5-state Potts model on the three-layer fcc(111) film, with J₁, J₁′ and J₁″

The infinite three-layer fcc(111) film consists of the integer points (x, y, z) with x − y ≡ z mod 3 and z = 0, 2 (type A) or 1 (type B), with metric R² = x² + xy + y² + 2z². Each site has one of 5 colours s, and H = Σ J δ(sᵢ, sⱼ), counting each pair once, with couplings labelled by symmetry class.

class | R² | example | pairs per site
1 | 3 | (0,0,0) to (1,1,0), A–A | 2
1′ | 3 | (0,0,0) to (1,0,1), A–B | 2
1″ | 3 | (1,0,1) to (0,2,1), B–B | 1

Bound the ground-state energy per site, E₀, for (J₁, J₁′, J₁″) = (10, −11, −7), (3, −2, −1) and (4, −2, 1).

With spatial averages P = ⟨δ(sᵢ, sⱼ)⟩, the energy per site is E = 2J₁P₁ + 2J₁′P₁′ + J₁″P₁″. An inequality that holds in every state of a small cluster can be averaged over all the cluster's symmetry images. That makes it a linear constraint on these moments in any configuration, periodic or not. Below, a, b, c, … are the values on a cluster's sites, in order, and brackets give the classes of their pairs. Each step adds a constraint that the last optimum violates, and minimizes E again. The steps were picked from a wider search, with the final certificate known.

For (10, −11, −7), E = 20P₁ − 22P₁′ − 7P₁″. Term by term, E ≥ −29 at the moments (P₁, P₁′, P₁″) = (0, 1, 1).
On the equilateral triangle a (0,0,0), b (1,1,0), c (1,0,1) [ab in class 1; ac, bc in 1′], weights 1, 1, −1 give ⟨Σ N²⟩ = 3 + 2P₁ − 4P₁′ ≥ 1, or L₁ = 1 + P₁ − 2P₁′ ≥ 0. Here N is the total weight of the sites of one colour, and 5 integers with a given sum have the least Σ N² when as equal as possible. It was −1 at the last optimum; now linear programming gives E ≥ −18 at (0, 1/2, 1).
On the regular tetrahedron a (2,−1,0), b (0,0,0), c (1,1,0), d (1,0,1) [ab, ac, bc in 1; ad, bd, cd in 1′], weights 1, 1, 1, −1 give ⟨Σ N²⟩ = 4 + 6P₁ − 6P₁′ ≥ 1+1, or L₂ = 1 + 3P₁ − 3P₁′ ≥ 0. It was −1/2; now E ≥ −15 at (1/3, 2/3, 1).
The certificate is E + 15 = 2L₁ + 6L₂ + 7(1 − P₁″), in which no term is negative. From above, a search of periodic cells suggests colour 1 where 3x + z ≡ 2 mod 9; colour 2 for 3; otherwise colour 3 (9-site cell). Per cell 6 of 18, 12 of 18 and 9 of 9 pairs are alike, which matches the optimum, so E₀ = −15.
Relative to the ordering energy (a uniformly random configuration’s energy minus this one’s), −9/5 + 15 = 66/5, the gap went 106%, 23%, 0, and dropping one constraint reopens it to 5.1% (L₁) or 23% (L₂). For general couplings the multipliers are −2J₁ − 2J₁′ on L₁, (4J₁ + 2J₁′)/3 on L₂ and −J₁″ on (1 − P₁″). Varying J₁′ alone, the proof holds for −20 ≤ J₁′ ≤ −10. Below −20 the structure is beaten by colour 1 everywhere, with moments (1, 1, 1). Above −10 it is beaten by colour 1 where 3x + z ≡ 2 mod 9; colour 2 for 0; colour 3 for 3, 5; otherwise colour 4 (9-site cell), with moments (0, 1/3, 1).

For (3, −2, −1), E = 6P₁ − 4P₁′ − P₁″. With L₁ and L₂, E ≥ −7/3 at (0, 1/3, 1).
The certificate is E + 7/3 = (4/3)L₂ + 2P₁ + (1 − P₁″). Take colour 1 where 3x + z ≡ 2 mod 9; colour 2 for 0; colour 3 for 3, 5; otherwise colour 4 (9-site cell). Per cell 0 of 18, 6 of 18 and 9 of 9 pairs are alike, which matches the optimum, so E₀ = −7/3.
Relative to the ordering energy, 1/5 + 7/3 = 38/15, dropping one constraint reopens the gap to 26% (L₂). In this structure (0,0,0) and (0,1,2) and their periodic copies can each change at no cost, and no two share a term, so the residual entropy is at least (2/9) ln 3 per site.

For (4, −2, 1), E = 8P₁ − 4P₁′ + P₁″. With L₁ and L₂, E ≥ −4/3 at (0, 1/3, 0).
The certificate is E + 4/3 = (4/3)L₂ + 4P₁ + P₁″. Take colour 1 where 3x + z ≡ 0, 2, 4 mod 9; colour 2 for 1, 6, 8; otherwise colour 3 (9-site cell). Per cell 0 of 18, 6 of 18 and 0 of 9 pairs are alike, which matches the optimum, so E₀ = −4/3.
Relative to the ordering energy, 1 + 4/3 = 7/3, dropping one constraint reopens the gap to 29% (L₂). As P₁′ = 1/3 − (1/3)L₂ + P₁, any configuration within ε of E₀ has 1/3 − (1/4)ε ≤ P₁′ ≤ 1/3 + (1/4)ε.

The searches whose results were kept took under 0.01 s, with candidate clusters and inequalities already listed.